Temple and Lehmann bounds for the logarithmic potential for strangeonium in the s wave

In the continuum in three dimensions, H = −2∇² + V(r), in GeV and GeV⁻¹, for two quarks of mass 0.5, with V(r) = 0.75 ln r. Bound the lowest level E with ℓ = 0, using N-term polynomials in r times r e^(−0.4r) or in r² times r e^(−0.06r²) as reduced radial functions. Errors are relative to the kinetic energy.

Bounds are rounded outwards (lower ones down, upper ones up), and Temple's parameter ρ is rounded down. Errors and the gap come from the printed numbers.

Temple's bound, E ≥ ⟨H⟩ − σ²/(ρ − ⟨H⟩) with σ² = ⟨H²⟩ − ⟨H⟩², follows from (H − E)(H − ρ) ≥ 0. It needs a ρ above ⟨H⟩ and no higher than the rest of this sector's spectrum. Interval arithmetic shows V ≥ 1.8967 − 3.46/r. That Coulomb potential, a constant plus 2[−b/r] with b = 1.73, adds 2[−b²/(2n + 2)²] to that constant for n nodes. It therefore has its second level at 1.8967 + 2[−(1.73/4)²] ≈ 1.5226, so take ρ = 1.52. For reference, node counting gives 1.15106017 < E < 1.15106018, with a kinetic energy near 0.375. The tables give the N-term Ritz upper bound, that state's variance and Temple bound, and Lehmann's lower bound. Brackets give errors from the middle of the node count's interval.

For u = r e^(−0.4r), Hu/u = 1.6/r − 0.32 + 0.75 ln r. ⟨1/r⟩ = 2/5 = 0.4 and ⟨ln r⟩ ≈ 1.145928, so ⟨H⟩ ≈ 1.179446. The square is 2.56/r² − 1.024/r + 0.1024 + 0.5625 ln²(r) + 2.4 ln(r)/r − 0.48 ln r, so ⟨H²⟩ ≈ 0.81920 − 0.40960 + 0.10240 + 0.96080 + 0.62009 − 0.55005 ≈ 1.54284 and σ² ≈ 0.15175. Temple subtracts 0.15175/0.34055 ≈ 0.4456.
With u normalized and ru added, the matrices of 1, H and H² are S ≈ [[1, 3.75], [3.75, 18.75]], H ≈ [[1.17945, 4.56042], [4.56042, 26.3177]] and G ≈ [[1.54284, 5.26201], [5.26201, 39.9808]]. From the unrounded entries, Ritz's equation is λ² − 3.03556λ + 2.18515 ≈ 0. Lehmann's bound, the best Temple bound in the span, is the root below ρ of det(G − ρH − λ(H − ρS)), here λ² − 5.85623λ + 5.00994 ≈ 0.
N | Ritz | its σ² | its Temple bound | Lehmann
1 | 1.180 (7.7%) | 0.1518 | 0.733 (111%) | 0.733 (111%)
2 | 1.174 (6.1%) | 0.2377 | 0.487 (177%) | 1.040 (30%)
3 | 1.1603 (2.5%) | 0.0784 | 0.942 (56%) | 1.120 (8.3%)
4 | 1.1525 (0.38%) | 0.0105 | 1.123 (7.5%) | 1.1452 (1.6%)
6 | 1.1510696 (0.0025%) | 0.0000968 | 1.15080 (0.069%) | 1.15088 (0.048%)
8 | 1.1510622 (0.00054%) | 0.0000904 | 1.15081 (0.067%) | 1.15089 (0.045%)
At N = 8 (0.2 s), the Ritz state's innermost 1% of probability carries 93% of σ², and its outermost 1% carries 2%. The node count's ρ = 1.753 would take Lehmann's bound to 1.150984 (0.020%).

For u = r e^(−0.06r²), Hu/u = 0.72 − 0.0288r² + 0.75 ln r. ⟨r²⟩ = 25/2 = 12.5 and ⟨ln r⟩ ≈ 1.078377, so ⟨H⟩ ≈ 1.16878. The square is 0.5184 − 0.041472r² + 0.00082944r⁴ + 0.5625 ln²(r) + 1.08 ln r − 0.0432r² ln r, so ⟨H²⟩ ≈ 0.518400 − 0.518400 + 0.216000 + 0.785586 + 1.164647 − 0.762323 ≈ 1.40391 and σ² ≈ 0.03786. Temple subtracts 0.03786/0.3512 ≈ 0.1078.
Adding r²u gives S ≈ [[1, 12.5], [12.5, 260.417]], H ≈ [[1.16878, 14.7348], [14.7348, 383.537]] and G ≈ [[1.40391, 17.9011], [17.9011, 613.19]]. From the unrounded entries, Ritz's equation is λ² − 3.06757λ + 2.21911 ≈ 0. Lehmann's is λ² − 3.19896λ + 2.26844 ≈ 0.
N | Ritz | its σ² | its Temple bound | Lehmann
1 | 1.1688 (4.7%) | 0.0379 | 1.060 (24%) | 1.060 (24%)
2 | 1.1686 (4.7%) | 0.03782 | 1.060 (24%) | 1.061 (24%)
3 | 1.1551 (1.1%) | 0.0184 | 1.104 (13%) | 1.109 (11%)
4 | 1.1542 (0.84%) | 0.0159 | 1.110 (11%) | 1.113 (10%)
6 | 1.1522 (0.30%) | 0.00922 | 1.127 (6.4%) | 1.128 (6.1%)
8 | 1.15161 (0.15%) | 0.00617 | 1.134 (4.5%) | 1.135 (4.3%)
At N = 8 (0.8 s), the Ritz state's innermost 1% of probability carries 54% of σ², and its outermost 1% carries 4%.

With ρ = 1.52, the tables give at best 1.15089 ≤ E ≤ 1.1510622, a gap of 0.046%.